NO¹⁴⁺ at a bond length of 0.4, 4dσ state: a lower bound for an excited state, by cutting at its nodes

An electron moves around two fixed nuclei on the z axis: A, of charge 8, at z = −0.2, and B, of charge 7, at z = 0.2. Its distances are a from A and b from B. In atomic units, without the constant Coulomb energy between A and B,
  H = −∇²/2 + V, with V = −8/a − 7/b.
Use the prolate spheroidal coordinates λ = 5(a + b)/2 and μ = 5(a − b)/2, and let p = λ² − μ², so that λ ≥ 1, −1 ≤ μ ≤ 1 and V = 5μ/p − 75λ/p. The eigenfunctions with angular momentum 0 about the axis can be taken to be a function of λ times a function of μ. E is the energy of the one with one node in λ and two nodes in μ, named here by its united-atom limit. Numerically, E ≈ −7.84653 (computed). The task is to prove E ≥ −7.86 without a basis set.

On functions of λ and μ, 0.08p(H + 7.86) acts as the sum of
  L = −(λ² − 1)∂²/∂λ² − 2λ∂/∂λ + 0.6288λ² − 6λ and
  M = −(1 − μ²)∂²/∂μ² + 2μ∂/∂μ + 0.4μ − 0.6288μ².
Let F be L's eigenvalue with one node, and G be M's with two nodes. If −7.86 is replaced by a higher energy, F + G falls, because p > 0, and it vanishes at E. So the claim is that F + G ≥ 0. Numerically F ≈ −5.6650 and G ≈ 5.6781, so the two lower bounds can afford to lose 0.0131 between them.

To bound an eigenvalue with n nodes, cut the range at any n points. Vanishing there is n conditions, so by the min–max principle the eigenvalue is at least the lowest of the pieces' own lowest eigenvalues, for functions that vanish at the cuts. Nothing is lost if the cuts are at the true nodes. By Barta's inequality, a piece's lowest eigenvalue is at least the infimum of w = Lφ/φ, or Mφ/φ, for any smooth φ that is positive inside it. Take φ to be exp(−S) times a factor that vanishes at the cuts, with separate coefficients in S on each piece. Each round works on one variable, and first tries moving its cuts, if any are free to move. If there are none, or that wins back too little of the loss, it adds a term instead. The terms to try are drawn at random from a short list, with some constants sized from the computed mean of λ on its outermost piece. They are judged by the total over the pieces, since moving the cuts can share out a gain. Optimized values are only computed. The losses come from the printed numbers, as does the final percentage, which is rounded up.

A hydrogen-like 4d orbital with this energy has its radial node at r ≈ 0.757. At that distance from the axis in the midplane, λ = √(1 + 25r²), so first cut at λ = 3.9.
On 1 ≤ λ ≤ 3.9, with φ = (3.9 − λ) exp(−αλ),
  w = −α²(λ² − 1) + (2α − 6)λ + 0.6288λ² − 2α(λ² − 1)/(3.9 − λ) + 2λ/(3.9 − λ).
The best choice is α ≈ −0.051, for which inf w ≈ −7.58.
On λ ≥ 3.9, with φ = (λ − 3.9) exp(−αλ),
  w = −α²(λ² − 1) + (2α − 6)λ + 0.6288λ² + 2α(λ² − 1)/(λ − 3.9) − 2λ/(λ − 3.9).
The best choice is α ≈ 0.516, for which inf w ≈ −5.35.

First cut μ at the nodes of the united atom's spherical harmonic, μ = −0.58 and 0.58. With only μ in S, some piece has no bound (computed), so include μ² too.
On −1 ≤ μ ≤ −0.58, with φ = (−0.58 − μ) exp(−αμ − βμ²),
  w = 2β(1 − μ²) + (0.4 − 2α)μ − (4β + 0.6288)μ² − 2α(1 − μ²)/(−0.58 − μ) − 2μ/(−0.58 − μ) − 4βμ(1 − μ²)/(−0.58 − μ) − (1 − μ²)(α + 2βμ)².
The best choice is α ≈ 1.00 and β ≈ 0.147, for which inf w ≈ 5.15.
On −0.58 ≤ μ ≤ 0.58, with φ = (0.58 + μ)(0.58 − μ) exp(−αμ − βμ²),
  w = 2β(1 − μ²) + (0.4 − 2α)μ − (4β + 0.6288)μ² − (6μ² − 2)/((0.58 + μ)(0.58 − μ)) − 4αμ(1 − μ²)/((0.58 + μ)(0.58 − μ)) − 8βμ²(1 − μ²)/((0.58 + μ)(0.58 − μ)) − (1 − μ²)(α + 2βμ)².
The best choice is α ≈ 0.025 and β ≈ −0.032, for which inf w ≈ 5.88.
On 0.58 ≤ μ ≤ 1, with φ = (μ − 0.58) exp(−αμ − βμ²),
  w = 2β(1 − μ²) + (0.4 − 2α)μ − (4β + 0.6288)μ² + 2α(1 − μ²)/(μ − 0.58) + 2μ/(μ − 0.58) + 4βμ(1 − μ²)/(μ − 0.58) − (1 − μ²)(α + 2βμ)².
The best choice is α ≈ −1.04 and β ≈ 0.184, for which inf w ≈ 5.88.

Round 1. The bounds lose 1.9 on F and 0.53 on G, so work on F. The lowest piece is 1 ≤ λ ≤ 3.9. A piece's level rises as it shrinks, so adjust the cut numerically, towards equal bounds. Rounded, the new cut is at λ = 3.5, and inf w on the pieces is −6.82 and −6.88.

Round 2. The bounds lose 1.2 on F and 0.53 on G, so work on F. An attempt to move the cut gains little. The piece whose bound is furthest below its own computed level is λ ≥ 3.5, where the best S is about 0.52λ, for which w is 39.4, −3.2, −6.8, −0.7 and 46.0 at λ = 3.6, 4.4, 6, 10 and 17.8. Try another term in S:
  term | inf w on each piece
  ln(λ) | −5.856, −5.274
  ln(10 + λ) | −6.150, −6.245
  λ² | −6.221, −6.882
  ln(1 + λ) | −5.923, −5.452
  1/(10 + λ) | −6.113, −5.705
On the unbounded piece, λ² or λ³ would send w to −∞, so neither is ever used there, and the last entry in such a row is just the old bound.
Keep ln(λ), which has the highest total, so that S = αλ + β ln(λ).

Round 3. The bounds lose 0.19 on F and 0.53 on G, so work on G. The lowest piece is −1 ≤ μ ≤ −0.58. A piece's level rises as it shrinks, so adjust the cuts numerically, towards equal bounds. Rounded, the new cuts are at μ = −0.60977 and 0.56704, and inf w on the pieces is 5.6714, 5.6716 and 5.6714.

Round 4. The bounds lose 0.19 on F and 0.0067 on G, so work on F. The lowest piece is 1 ≤ λ ≤ 3.5. A piece's level rises as it shrinks, so adjust the cut numerically, towards equal bounds. Rounded, the new cut is at λ = 3.41, and inf w on the pieces is −5.729 and −5.713.

Round 5. The bounds lose 0.064 on F and 0.0067 on G, so work on F. An attempt to move the cut gains little. The piece whose bound is furthest below its own computed level is λ ≥ 3.41, where the best S is about 0.76807λ − 1.525 ln(λ), for which w is −5.502, −5.579, −5.697, −5.374 and −1.432 at λ = 3.5, 4.3, 5.9, 9.9 and 17.7. Try another term in S:
  term | inf w on each piece
  1/(10 + λ) | −5.6854, −5.6545
  λ³ | −5.6998, −5.7131
  λ² | −5.6920, −5.7131
  1/(1 + λ) | −5.6945, −5.6617
Keep 1/(10 + λ), which has the highest total, so that S = αλ + β ln(λ) + γ/(10 + λ).

Round 6. The bounds lose 0.020 on F and 0.0067 on G, so work on F. The lowest piece is 1 ≤ λ ≤ 3.41. A piece's level rises as it shrinks, so adjust the cut numerically, towards equal bounds. Rounded, the new cut is at λ = 3.405, and inf w on the pieces is −5.6780 and −5.6763.

Round 7. The bounds lose 0.013 on F and 0.0067 on G, so work on F. An attempt to move the cut gains little. The piece whose bound is furthest below its own computed level is 1 ≤ λ ≤ 3.405, where the best S is about 0.9005λ − 1.0813 ln(λ) + 47/(10 + λ), for which w is −5.664, −5.672, −5.666, −5.605 and −5.506 at λ = 1.1, 1.6, 2.2, 2.7 and 3.2. Try another term in S:
  term | inf w on each piece
  ln(10 + λ) | −5.6662, −5.6698
  λ² | −5.6666, −5.6763
  ln(1 + λ) | −5.6644, −5.6704
  1/λ | −5.6647, −5.6682
Keep 1/λ, which has the highest total, so that S = αλ + β ln(λ) + γ/(10 + λ) + δ/λ.

The bounds are now about −5.6682 and 5.6714, whose sum is safely positive. So it is enough to prove F ≥ −5.67 and G ≥ 5.67. On each piece, try subsets of the terms, and keep the fewest that leave room for rounding. Round their coefficients one at a time, optimizing the rest again. With these rounded coefficients, each piece's inequality is one for a polynomial on an interval, and is proved by Bernstein subdivision:
  1 ≤ λ ≤ 3.405: φ = (3.405 − λ) exp(−S) with S = 0.757λ − 1.58 ln(λ) − 0.27/λ gives w ≥ −5.67
  λ ≥ 3.405: φ = (λ − 3.405) exp(−S) with S = 0.79117λ − 1.75 ln(λ) − 0.52/λ gives w ≥ −5.67
  −1 ≤ μ ≤ −0.60977: φ = (−0.60977 − μ) exp(−S) with S = 1.148μ + 0.18μ² gives w ≥ 5.67
  −0.60977 ≤ μ ≤ 0.56704: φ = (0.56704 − μ)(0.60977 + μ) exp(−S) with S = 0.066μ − 0.046μ² gives w ≥ 5.67
  0.56704 ≤ μ ≤ 1: φ = (μ − 0.56704) exp(−S) with S = −0.98μ + 0.17μ² gives w ≥ 5.67
Hence F + G ≥ 0, and E ≥ −7.86, which is within 0.18% of the computed E.